Density-matrix bounds for formaldazine (H₂CNNCH₂) as its C1–H1 and C2–H3 bonds stretch, (8e, 8o)

The model geometry is C2, with these bond lengths in Å: C1–N1, C2–N2 1.26; N1–N2 1.27; C1–H1, C2–H3 1.09; C1–H2, C2–H4 1.08. Angles: N2–N1–C1 132°, H1–C1–N1 124°, H2–C1–N1 118°. Dihedrals: C2–N2–N1–C1 102°, N2–N1–C1–H1 −10°, H2–C1–N1–N2 169°. From there C1–H1 and C2–H3 are set to r = 0.9, 1.09, 1.3, 1.6, 1.9, 2.2 and 2.7 Å, the pieces moving rigidly. At each point H is the Coulomb Hamiltonian of 8 electrons in the 8 natural orbitals of a ¹A CASSCF/6-31G solution, with 11 inner orbitals (6 a, 5 b) kept full. This finite model is defined by its integrals in double precision, and its lower bounds say nothing about the continuum.

Orbitals at 1.09 Å (C2 labels; main atomic weights):
1 (a): σ(C1–H1, C2–H3); H1/H3 1s 45%, C 2p 39%
2 (b): σ(C1–H1, C2–H3); H1/H3 1s 44%, C 2p 40%
3 (a): π(C–N); C 2p 50%, N 2p 50%
4 (b): π(C–N); C 2p 51%, N 2p 48%
5 (a): π*(C–N, N–N); C 2p 51%, N 2p 48%
6 (b): π*(C–N, N–N); C 2p 50%, N 2p 49%
7 (b): σ*(C1–H1, C2–H3); H1/H3 1s 54%, C 2p 24%
8 (a): σ*(C1–H1, C2–H3); H1/H3 1s 53%, C 2p 24%

E(r) is H's lowest singlet eigenvalue, in millihartree (mEh) from −186.763 hartree. The correlation energy will mean its depth below the restricted Hartree–Fock solution of H that is reached from Φ, the closed-shell determinant of these orbitals with most weight in that state. How do the lower bounds hold up along this path, and do MP2 or coupled cluster fall below them?

Energy bounds are rounded outwards (lower ones down, upper ones up), and MP2, CCSD and CCSD(T) energies towards E. The bounds' gaps, and the percentages that follow, come from the printed numbers.

⟨H⟩ is linear in the one- and two-electron density matrices (the moments), so its minimum under conditions that every state obeys is a lower bound, here certified in interval arithmetic. The minimizing moments are called the optimum. With annihilators a, occupations n = a†a and their total N, ⟨B†B⟩ ≥ 0 for any linear combination B of monomials aa (D), a†a† (Q) or a†a (G). For aaa (T1) or a†aa (T2), the three-electron terms cancel in ⟨B†B + BB†⟩ ≥ 0. The moments are spin-invariant, and obey the sum rules ⟨X(N − 8)⟩ = ⟨XS_z⟩ = 0 for X = 1 or a†a.

Full CI gives the trial state Ψ (¹A), which is numerically exact, so the gaps below are the lower bounds' own slack.
r | natural occupations | weight of Φ | correlation energy | E ≤
0.9 Å | 1.99 1.99 1.90 1.90 0.10 0.10 0.01 0.01 | 0.90 | 98.3 | −35.272
1.09 Å | 1.98 1.98 1.90 1.90 0.10 0.10 0.02 0.02 | 0.89 | 109 | −108.968
1.3 Å | 1.96 1.96 1.90 1.90 0.10 0.10 0.04 0.04 | 0.87 | 123 | −77.726
1.6 Å | 1.92 1.92 1.90 1.90 0.10 0.10 0.08 0.08 | 0.83 | 147 | 11.530
1.9 Å | 1.90 1.90 1.83 1.83 0.18 0.17 0.10 0.10 | 0.75 | 181 | 91.331
2.2 Å | 1.90 1.89 1.69 1.69 0.31 0.31 0.11 0.10 | 0.64 | 226 | 146.974
2.7 Å | 1.89 1.89 1.42 1.41 0.59 0.58 0.11 0.10 | 0.44 | 317 | 192.120

Lower bounds, with each gap as a share of the correlation energy:
r | DQ | DQG | DQG+T1 | DQG+T1+T2
0.9 Å | −542 (515%) | −39.76 (4.6%) | −35.879 (0.62%) | −35.328 (0.057%)
1.09 Å | −1133 (939%) | −114.78 (5.3%) | −109.860 (0.82%) | −109.068 (0.092%)
1.3 Å | −1419 (1090%) | −85.11 (6.0%) | −79.158 (1.2%) | −77.912 (0.15%)
1.6 Å | −1550 (1062%) | 1.50 (6.8%) | 8.94 (1.8%) | 11.143 (0.26%)
1.9 Å | −1555 (910%) | 78.39 (7.1%) | 87.34 (2.2%) | 90.679 (0.36%)
2.2 Å | −1521 (738%) | 131.36 (6.9%) | 141.80 (2.3%) | 146.059 (0.40%)
2.7 Å | −1461 (521%) | 174.00 (5.7%) | 186.27 (1.8%) | 190.857 (0.40%)
mean seconds | 0.1 | 0.2 | 0.5 | 4.0

Next is the DQG optimum, uncertified. An eigenvalue is the least value of a condition's mean square over B with coefficients of norm 1 (– if above −10⁻⁵). At 2.7 Å another singlet is so close that the optimum may resemble a mixture of states.
r | DQG gap | largest difference from Ψ's occupations | T1 eigenvalue | T2 eigenvalue | gap closed by T1
0.9 Å | 4.488 | 0.0028 | −0.0047 | −0.0078 | 86%
1.09 Å | 5.812 | 0.0037 | −0.0053 | −0.011 | 85%
1.3 Å | 7.384 | 0.0051 | −0.0083 | −0.015 | 81%
1.6 Å | 10.03 | 0.0081 | −0.016 | −0.026 | 74%
1.9 Å | 12.941 | 0.012 | −0.024 | −0.035 | 69%
2.2 Å | 15.614 | 0.016 | −0.030 | −0.042 | 67%
2.7 Å | 18.12 | 0.019 | −0.043 | −0.065 | 68%

At 1.09 Å, Ψ has the leading weights |22220000⟩ 0.888, |22111100⟩ 0.044, |22200200⟩ 0.014 (digits are occupations of that point's natural orbitals, in order). The DQG optimum violates T1, for example on orbitals 3, 4 [π(C–N)] and 6 [π*(C–N, N–N)]. Take B₁ = a₆↑a₃↓a₃↑ and B₂ = a₆↑a₄↓a₄↑ (braces are anticommutators).
rounded mean of | Ψ | DQG
{B₁†, B₁} = n₃↑n₃↓n₆↑ + (1−n₃↑)(1−n₃↓)(1−n₆↑) = 1 − n₃↑ − n₃↓ − n₆↑ + n₃↑n₃↓ + n₃↑n₆↑ + n₃↓n₆↑ | 0.0280 | 0.0370
{B₂†, B₂} = n₄↑n₄↓n₆↑ + (1−n₄↑)(1−n₄↓)(1−n₆↑) | 0.0191 | 0.0149
{B₁†, B₂} = [n₆↑ + (1−n₆↑)]a†₃↑a†₃↓a₄↓a₄↑ = a†₃↑a†₃↓a₄↓a₄↑ | 0.0223 | 0.0252
In the last column the cross term's size exceeds the Cauchy–Schwarz limit √(0.0370×0.0149) = 0.0235. For B = 2B₁ − 3B₂, ⟨B†B + BB†⟩ = 4×0.0370 + 9×0.0149 − 12×0.0252 = −0.0203, against 0.0163 in Ψ. Alone, this 2×2 block gains next to nothing.

That optimum also violates T2, for example on orbitals 3, 4 [π(C–N)] and 5 [π*(C–N, N–N)]. Take B₁ = a†₃↓a₅↑a₄↑ and B₂ = a†₄↓a₅↑a₃↑.
rounded mean of | Ψ | DQG
{B₁†, B₁} = (1−n₃↓)n₄↑n₅↑ + n₃↓(1−n₄↑)(1−n₅↑) = n₃↓ − n₃↓n₄↑ − n₃↓n₅↑ + n₄↑n₅↑ | 0.0282 | 0.0379
{B₂†, B₂} = n₃↑(1−n₄↓)n₅↑ + (1−n₃↑)n₄↓(1−n₅↑) | 0.0193 | 0.0147
{B₁†, B₂} = −[n₅↑ + (1−n₅↑)]a†₄↑a†₄↓a₃↓a₃↑ = −a†₄↑a†₄↓a₃↓a₃↑ | −0.0223 | −0.0252
In the last column the cross term's size exceeds the Cauchy–Schwarz limit √(0.0379×0.0147) = 0.0236. For B = 2B₁ + 3B₂, ⟨B†B + BB†⟩ = 4×0.0379 + 9×0.0147 − 12×0.0252 = −0.0185, against 0.0189 in Ψ. Alone, this 2×2 block gains next to nothing.

At 2.7 Å, where the DQG gap is largest in mEh, Ψ has the leading weights |22220000⟩ 0.444, |22111100⟩ 0.181, |22002200⟩ 0.073. The DQG optimum violates T1, for example on orbitals 3, 4 [σ(C1–H1, C2–H3)] and 5 [σ*(C1–H1, C2–H3)]. Take B₁ = a₅↑a₃↓a₃↑ and B₂ = a₅↑a₄↓a₄↑.
rounded mean of | Ψ | DQG
{B₁†, B₁} = n₃↑n₃↓n₅↑ + (1−n₃↑)(1−n₃↓)(1−n₅↑) = 1 − n₃↑ − n₃↓ − n₅↑ + n₃↑n₃↓ + n₃↑n₅↑ + n₃↓n₅↑ | 0.139 | 0.187
{B₂†, B₂} = n₄↑n₄↓n₅↑ + (1−n₄↑)(1−n₄↓)(1−n₅↑) | 0.073 | 0.048
{B₁†, B₂} = [n₅↑ + (1−n₅↑)]a†₃↑a†₃↓a₄↓a₄↑ = a†₃↑a†₃↓a₄↓a₄↑ | 0.096 | 0.105
In the last column the cross term's size exceeds the Cauchy–Schwarz limit √(0.187×0.048) = 0.095. For B = B₁ − 2B₂, ⟨B†B + BB†⟩ = 0.187 + 4×0.048 − 4×0.105 = −0.041, against 0.047 in Ψ. Alone, this 2×2 block gains next to nothing.

That optimum also violates T2, for example on orbitals 3, 4 [σ(C1–H1, C2–H3)] and 6 [σ*(C1–H1, C2–H3)]. Take B₁ = a†₃↓a₆↑a₄↑ and B₂ = a†₄↓a₆↑a₃↑.
rounded mean of | Ψ | DQG
{B₁†, B₁} = (1−n₃↓)n₄↑n₆↑ + n₃↓(1−n₄↑)(1−n₆↑) = n₃↓ − n₃↓n₄↑ − n₃↓n₆↑ + n₄↑n₆↑ | 0.143 | 0.191
{B₂†, B₂} = n₃↑(1−n₄↓)n₆↑ + (1−n₃↑)n₄↓(1−n₆↑) | 0.076 | 0.048
{B₁†, B₂} = −[n₆↑ + (1−n₆↑)]a†₄↑a†₄↓a₃↓a₃↑ = −a†₄↑a†₄↓a₃↓a₃↑ | −0.096 | −0.105
In the last column the cross term's size exceeds the Cauchy–Schwarz limit √(0.191×0.048) = 0.096. For B = B₁ + 2B₂, ⟨B†B + BB†⟩ = 0.191 + 4×0.048 − 4×0.105 = −0.037, against 0.063 in Ψ. Alone, this 2×2 block gains next to nothing.

MP2, CCSD (iterated from the CISD amplitudes) and CCSD(T) are floating-point values for the same H, on the restricted Hartree–Fock solution that Φ relaxes to. A value below a lower bound is marked with the first rung that shows it. A ? means that the printed bounds do not decide. Unmarked values lie above E.
r | HOMO–LUMO gap (hartree) | MP2 | CCSD | CCSD(T)
0.9 Å | 0.64 | 4.0 | −35.170 | −35.212
1.09 Å | 0.64 | −65.8 | −108.826 | −108.893
1.3 Å | 0.64 | −28.3 | −77.52 | −77.633
1.6 Å | 0.62 | 73.8 | 11.89 | 11.642
1.9 Å | 0.51 | 172.4 | 91.96 | 91.411
2.2 Å | 0.40 | 252.9 | 147.93 | 146.77 ?
2.7 Å | 0.29 | 340.5 | 190.16 < DQG+T1+T2 | 187.0 < DQG+T1+T2
CCSD is below this H's exact energy at 2.7 Å, by at least 190.857 − 190.16 = 0.697 mEh (0.22% of the correlation energy). CCSD(T) is below this H's exact energy at 2.7 Å, by at least 190.857 − 187.0 = 3.857 mEh (1.2% of the correlation energy).

One point's lower bound and another's upper bound enclose E(2.7 Å) − E(1.09 Å), which the trial energies put at 301.088.
conditions | at least | at most | width over that
DQG | 174.00 − (−108.968) = 282.968 | 192.120 − (−114.78) = 306.9 | 7.9%
DQG+T1 | 186.27 − (−108.968) = 295.238 | 192.120 − (−109.860) = 301.98 | 2.2%
DQG+T1+T2 | 190.857 − (−108.968) = 299.825 | 192.120 − (−109.068) = 301.188 | 0.45%
DQG proves that 1.09 Å is the lowest of these points in this orbital space, whereas DQ cannot rule out 0.9 Å, 1.3 Å, 1.6 Å, 1.9 Å, 2.2 Å or 2.7 Å.